Sturmian bounds for He₂H₂⁵⁺ as an uneven chain

Nuclei 1–4, of charges 1, 2, 2, 1, are fixed on the z axis at 0, 2, 5 and 7. An electron in ℝ³, at distances r₁, …, r₄ from them, has H = −½Δ − 1/r₁ − 2/r₂ − 2/r₃ − 1/r₄ in atomic units. We enclose its ground energy E.

Bounds are rounded outwards (lower ones down, upper ones up), and the ratios Mv/v up for E's lower bound and down for its upper one. Gaps and percentages of −E come from the printed bounds.

The point group D∞h makes the sites within {1,4} and {2,3} equivalent. The table gives the distances Rᵢⱼ, the potential of the other charges Zⱼ, and ⟨H⟩ (rounded up) in each nucleus's own 1s orbital. Distances, overlaps and matrices are shown rounded, but used unrounded.
site | to 1 | to 2 | to 3 | to 4 | Σ Zⱼ/Rᵢⱼ | 1s energy
1 | 0 | 2 | 5 | 7 | 1.54 | −1.98
2 | 2 | 0 | 3 | 5 | 1.37 | −3.36
Site 2 gives E ≤ −3.36, and merging all 6 units of charge gives E ≥ −18.

In the inner product of −½Δ + k²/2, k/rᵢ = Σₙ Pᵢₙ/n, where Pᵢₙ projects on the n² Sturmians of shell n about site i (hydrogen orbitals, all with exponent k). So H ≥ −k²/2 exactly when K = Σ ZᵢPᵢₙ/n is at most k (Birman–Schwinger). Past shell N, replacing 1/n by 1/(N+1) raises K and gives a lower bound on E, while replacing it by 0 gives an upper bound. As Σₙ Pᵢₙ = 1, either leaves a finite matrix.

For N = 1, K ≤ 3 + ½Σ ZᵢPᵢ₁, and that sum's nonzero eigenvalues are those of Mᵢⱼ = S(Rᵢⱼ)Zⱼ, with the overlap S(R) = (1+kR)e^(−kR). For a positive v, the top one lies between the least and greatest (Mv)ᵢ/vᵢ (Collatz–Wielandt). At k = 4.1, S(2) = 0.0025 and the rest are under 0.0005. With v = 1 the greatest ratio is 2.003. So K ≤ 3 + 2.003/2 ≤ 4.1, and E ≥ −8.405.
For the upper bound, K ≥ Σ ZᵢPᵢ₁. At k = 2, S(2) = 0.092, S(3) = 0.017 and the rest are under 0.0005. With v = 1 on {2,3} alone the least ratio is 2.034. So K reaches 2.034 ≥ 2, and E ≤ −2.

For N = 2, K ≤ 2 + Σ Zᵢ(2Pᵢ₁/3 + Pᵢ₂/6). The ground state is positive, hence symmetric, which leaves 6 functions: the 1s, the 2s and the 2p that points away from the centroid, each summed over equivalent sites and divided by the root of their number. With w = kR, overlaps along a bond are e^(−w) times −2w²/3 (1s, 2s), 1+w−2w²/3+w³/3 (2s, 2s), 2w(1+w)/3 (1s, facing 2p), w(1+w−w²)/3 (2s, facing 2p), 1+w−w³/3 (parallel 2pσ) and 1+w+w²/3 (2pπ). At k = 3.4, let G be the Gram matrix, and d be 3.4 − 2 divided by 2Zᵢ/3 or Zᵢ/6. Then G ≤ diag(d) proves K ≤ k.
G | 1s on 1,4 | 2s on 1,4 | 2p on 1,4 | 1s on 2,3 | 2s on 2,3 | 2p on 2,3 | d
1s on 1,4 | 1.000 | 0.000 | 0.000 | 0.009 | −0.034 | 0.039 | 2.1
2s on 1,4 | 0.000 | 1.000 | 2×10⁻⁷ | −0.034 | 0.091 | −0.097 | 8.4
2p on 1,4 | 0.000 | 2×10⁻⁷ | 1.000 | −0.039 | 0.097 | −0.108 | 8.4
1s on 2,3 | 0.009 | −0.034 | −0.039 | 1.000 | −0.003 | −0.003 | 1.05
2s on 2,3 | −0.034 | 0.091 | 0.097 | −0.003 | 1.011 | 0.012 | 4.2
2p on 2,3 | 0.039 | −0.097 | −0.108 | −0.003 | 0.012 | 1.013 | 4.2
diag(d) − G has the positive pivots 1.10, 7.40, 7.40, 0.0491, 3.19 and 3.18, so E ≥ −5.78.

More shells, with k tuned, give these bounds in interval arithmetic. Only functions invariant under D∞h are needed, as the ground state is positive.
N | functions | tail 6/(N+1) | lower | upper | gap/(−E) | time
1 | 2 | 3 | −8.01 | −2.09 | 175% | 10 ms
2 | 6 | 2 | −5.57 | −2.21 | 99% | 9 ms
3 | 12 | 3/2 | −4.54 | −2.48 | 61% | 10 ms
4 | 20 | 6/5 | −4.03 | −2.76 | 37% | 10 ms
6 | 42 | 6/7 | −3.64 | −3.09 | 16% | 10 ms
8 | 72 | 2/3 | −3.51 | −3.23 | 8.3% | 20 ms
12 | 156 | 6/13 | −3.440 | −3.347 | 2.7% | 40 ms
16 | 272 | 6/17 | −3.420 | −3.376 | 1.3% | 70 ms
20 | 420 | 2/7 | −3.413 | −3.388 | 0.74% | 0.2 s
From N = 12 to 20 the gap falls like N^−2.6. The upper bound passes site 2's −3.36 by N = 16. An uncertified Ritz calculation in 226 Gaussians gives −3.403.

A cut only misprices the weight beyond it. Here, uncertified, are the N = 20 trial state's weights ⟨Pᵢₙ⟩ in percent, the Gaussians' ⟨1/rᵢ⟩ = −∂E/∂Zᵢ, and the same derivative of the N = 2 lower bound.
site | n=1 | 2 | 3 | 4 | 5 | 6 | n>6 | ⟨1/rᵢ⟩ | at N=2
1 | 0.4 | 2.8 | 10.5 | 16.4 | 10.7 | 5.0 | 54.2 | 0.349 | 1.11
2 | 45.9 | 4.8 | 2.3 | 6.1 | 11.3 | 9.7 | 19.9 | 1.14 | 2.21
So ⟨−½Δ⟩ ≈ −3.403 + 2×0.349 + 4×1.14 ≈ 1.9. Cutting only some sites from 20 shells to 2 drops the lower bound from −3.413 to −4.294 for {2,3} (26% of −E) and −4.267 for {1,4} (25%).

Taking one nucleus away, with the others fixed, releases its repulsion less the rise in E:
removed | N | new E | repulsion lost | net energy released
1 | 16 | [−3.184, −3.158] | [1.542, 1.543] | [1.287, 1.339]
2 | 16 | [−2.722, −2.690] | [2.733, 2.734] | [2.010, 2.068]
Losing nucleus 2 provably releases most among these.